Lower bounds from smaller clusters, for p p K⁻ K⁻ μ⁻

Five point charges move in continuous three-dimensional space, with H = Σ pᵢ²/2mᵢ + Σᵢ<ⱼ qᵢqⱼ/rᵢⱼ and ħ = 1. Particles 1 to 5 are p, p, K⁻, K⁻, μ⁻, with charges +1, +1, −1, −1, −1 and masses 8.88, 8.88, 4.672, 4.672, 1 in muon masses, so that energies are in muonic hartree. Only Coulomb forces act, and nothing decays. E is the bottom of the spectrum, at zero total momentum, with identical particles symmetric in space. Labels such as 13 name groups of particles. Bound E by splitting H.

Bounds are rounded outwards (lower ones down, upper ones up). Gaps, and percentages of them, come from the printed numbers.

If H is split into pieces, E is at least the sum of their ground energies. An attraction −g/r with kinetic energy νk²/2, where the momentum k is conjugate to the separation, has the ground energy −g²/(2ν). An isolated pair has ν = 1/mᵢ + 1/mⱼ:
attracting pairs | g | ν | energy alone
13, 14, 23, 24 | 1 | 1/8.88 + 1/4.672 | −1.531
15, 25 | 1 | 1/8.88 + 1 | −0.4494

Drop the repulsions (12, 34, 35, 45) and divide each particle's kinetic energy equally among its attractions. Rounded down, the pairs get ν₁₃ = ν₁₄ = ν₂₃ = ν₂₄ = 0.1445; ν₁₅ = ν₂₅ = 0.5375, so E ≥ −½[4 × 1/0.1445 + 2 × 1/0.5375] ≥ −15.702. Better, particle 1 gives 0.5 to 13 and 0.5 to 14; 2 gives 0.5 to 23 and 0.5 to 24; 3 gives 0.5 to 13 and 0.5 to 23; 4 gives 0.5 to 14 and 0.5 to 24; 5 gives 0.5 to 15 and 0.5 to 25. Then ν₁₃ = ν₁₄ = ν₂₃ = ν₂₄ = 0.1633; ν₁₅ = ν₂₅ = 0.5, and E ≥ −½[4 × 1/0.1633 + 2 × 1/0.5] ≥ −14.248.

At zero total momentum p₁ can be eliminated, and any combination Σcₙpₙ with cⱼ − cᵢ = 1 (and c₁ = 0) is conjugate to the separation of i and j. A semidefinite program picks
k₁₃ = 0.484p₂ + p₃ + 0.321p₄ + 0.341p₅, ν₁₃ = 0.232
k₁₄ = 0.484p₂ + 0.321p₃ + p₄ + 0.341p₅, ν₁₄ = 0.232
k₁₅ = 0.081p₂ + 0.057p₃ + 0.057p₄ + p₅, ν₁₅ = 0.567
k₂₃ = −0.484p₂ + 0.516p₃ − 0.163p₄ − 0.143p₅, ν₂₃ = 0.232
k₂₄ = −0.484p₂ − 0.163p₃ + 0.516p₄ − 0.143p₅, ν₂₄ = 0.232
k₂₅ = −0.081p₂ − 0.024p₃ − 0.024p₄ + 0.919p₅, ν₂₅ = 0.567
To three decimals, Σνk² is 0.225p₂² + 0.326p₃² + 0.326p₄² + 1.109p₅² + 0.225p₂·p₃ + 0.225p₂·p₄ + 0.225p₂·p₅ + 0.224p₃·p₄ + 0.225p₃·p₅ + 0.225p₄·p₅, and twice the kinetic energy is 0.225p₂² + 0.327p₃² + 0.327p₄² + 1.113p₅² + 0.225p₂·p₃ + 0.225p₂·p₄ + 0.225p₂·p₅ + 0.225p₃·p₄ + 0.225p₃·p₅ + 0.225p₄·p₅. Unrounded, the latter minus the former is positive semidefinite. So E ≥ −½[4 × 1/0.232 + 2 × 1/0.567] ≥ −10.385.

A triple can also keep part of a repulsion. Each takes a positive part of the kinetic form, which fixes its three ν (rounded here, with their shares of the isolated values; the rest of each is spent in triples that lack that pair). Its energy is at least inf (hφ)/φ for its Hamiltonian h and any φ > 0 (Barta). Here log φ is a polynomial of 255 terms in compactified distances, and Bernstein expansions verify the infimum. With optimized shares:
134 (and likewise 234): potential −0.41/r₁₃ − 0.41/r₁₄ + 0.5/r₃₄, with ν₁₃ = 0.1195 (37%), ν₁₄ = 0.1195 (37%), ν₃₄ = 0.0003 (0.070%). Its pair 13 alone would have −0.7033, and the triple is above −0.7079.
135 (and likewise 145, 235, 245): potential −0.19/r₁₃ − 0.495/r₁₅ + 0.5/r₃₅, with ν₁₃ = 0.04895 (15%), ν₁₅ = 0.33225 (30%), ν₃₅ = 0.12614 (10%). Its pair 13 alone would have −0.3687, and the triple is above −0.3727.
123 (and likewise 124): potential −0.4/r₁₃ − 0.4/r₂₃ + 0.49/r₁₂, with ν₁₃ = 0.1336 (41%), ν₂₃ = 0.1336 (41%), ν₁₂ < 0.0001. Its pair 13 alone would have −0.5988, and the triple is above −0.6067.
125: potential −0.01/r₁₅ − 0.01/r₂₅ + 0.02/r₁₂, with ν₁₅ = 0.008723 (0.78%), ν₂₅ = 0.008723 (0.78%), ν₁₂ < 0.000001. Its pair 15 alone would have −0.00573, and the triple is above −0.00575.
So E ≥ −2 × 0.7079 − 4 × 0.3727 − 2 × 0.6067 − 0.00575 ≥ −4.126.

From above, the separately calculated fragments 1234 + 5 give E ≤ −3.172, which 300 correlated Gaussians don't improve. Relative to that energy:
pieces | E ≥ | gap | seconds
pairs, equal shares | −15.702 | 395% | –
pairs, tuned shares | −14.248 | 349% | –
pairs, mixed momenta | −10.385 | 227% | 0.03
triples | −4.126 | 30% | 87
Thus −4.126 ≤ E ≤ −3.172, from the row for triples. Triples close 87% of the gap that pairs leave.

The rest is uncertified. The triples' own trial energies add up to −4.086, so up to about 4.2% of their gap comes from bounding them, and the rest from the splitting. With the repulsions dropped, the best triples would give about −10.0. The last column is the loss, relative to |E|, of the best splitting without that triple and its copies.
triple | loss without it
134 (×2) | 42%
135 (×4) | 32%
123 (×2) | 54%
125 | under 0.5%